A particle in a floor plan of five rectangles

· A ·
B C D
· E ·

The columns are 2, 2 and 1 wide, and the rows, from the top, 2, 1 and 3 high. Bound the lowest eigenvalue λ of the continuum −∇² in the lettered region, with ψ = 0 on its walls. Is the five-point finite-difference eigenvalue a bound here?

Bounds are rounded outwards (lower ones down, upper ones up). Gaps and percentages come from the printed bounds.

Enlarging the region lowers λ, so the enclosing 5×6 box gives λ ≥ π²(1/25 + 1/36) ≥ 0.6689. Rounding it into a disc of the same area 15 also lowers it (Faber–Krahn), so λ ≥ 2.4048²π/15 ≥ 1.211. Along a wall-to-wall chord of length ℓ, the kinetic energy is at least π²/ℓ² per unit probability. Summed over the axis-parallel chords through a point, 1/ℓ² is 1/36 + 1/25 = 61/900 in C; 1/36 + 1/4 = 5/18 in A and E; 1/25 + 1 = 26/25 in B and D. So λ ≥ 61π²/900 ≥ 0.6689.

The inscribed 2×6 rectangle ACE gives λ ≤ 5π²/18 ≤ 2.742. A better trial state mixes the normalized ground states of two rectangles, each extended by zero: u₁ on ACE (2×6, level 2.742) and u₂ on BCD (5×1, level 10.27). Where they overlap, (∫uᵢuⱼ, ∫∇uᵢ·∇uⱼ) is (0.367, 0.247) for u₁u₂. These are rounded to the safe side, and ψ = 10u₁ + u₂ has ∫ψ² ≥ 108.34 and ∫|∇ψ|² ≤ 289.41, so λ ≤ 2.672.

Hersch's method gives each shared edge its own number p, and adds p∫ψ² over that edge to the energy on one side and −p∫ψ² on the other, which changes nothing in total. Each rectangle then separates into intervals with these Robin coefficients at their ends (∞ at walls), and λ is at least the lowest rectangle's level. The table gives each interval's two coefficients and its ground state, with rounded constants and coordinates measured within the rectangle, and adds up the exact levels, each rounded down.

rectangle | x ends: ground state | y ends: ground state | level ≥
A | (∞, ∞): sin(πx/2) | (−0.59, ∞): sinh(0.374(2−y)) | 2.467 − 0.140 = 2.327
B | (∞, −2.74): sinh(2.74x) | (∞, ∞): sin(πy) | −7.508 + 9.869 = 2.361
C | (2.74, 2.76): sin(1.17(2−x) + 0.40) | (0.46, 0.59): cos(0.980y − 0.44) | 1.366 + 0.961 = 2.327
D | (−2.76, ∞): sinh(2.74(1−x)) | (∞, ∞): sin(πy) | −7.491 + 9.869 = 2.378
E | (∞, ∞): sin(πx/2) | (∞, −0.46): sinh(0.370y) | 2.467 − 0.137 = 2.330

Hence λ ≥ 2.327, set by A and C. Subdividing tightens this. Each row below uses the optimal p on its grid for the lower bound, and Rayleigh–Ritz with piecewise biquadratic functions for the upper one. Graded parts grow as 1:3:5:… from both ends.

parts per side | numbers p | functions | lower | upper | gap/upper | time
1 | 4 | 9 | 2.329 | 2.528 | 7.9% | 5 ms
2 equal | 28 | 57 | 2.329 | 2.500 | 6.8% | 7 ms
4 equal | 136 | 273 | 2.385 | 2.472 | 3.5% | 10 ms
8 equal | 592 | 1185 | 2.422 | 2.464 | 1.7% | 40 ms
8 graded | 592 | 1185 | 2.443 | 2.460 | 0.69% | 40 ms
16 graded | 2464 | 4929 | 2.4540 | 2.4590 | 0.20% | 0.2 s

The certificate's 2.327 closes 89% of the gap between Faber–Krahn's 1.211 and the upper bound 2.4590.

On a box, the five-point Laplacian always underestimates λ. On this region it gives, in floating point:

spacing | inner points | eigenvalue | verdict
1/2 | 39 | 2.4966 | too high
1/3 | 103 | 2.5055 | too high
1/4 | 197 | 2.4990 | too high
1/6 | 475 | 2.4872 | too high
1/8 | 873 | 2.4799 | too high
1/12 | 2029 | 2.4722 | too high
1/16 | 3665 | 2.4683 | too high
1/24 | 8377 | 2.4646 | too high

So it is not a lower bound here.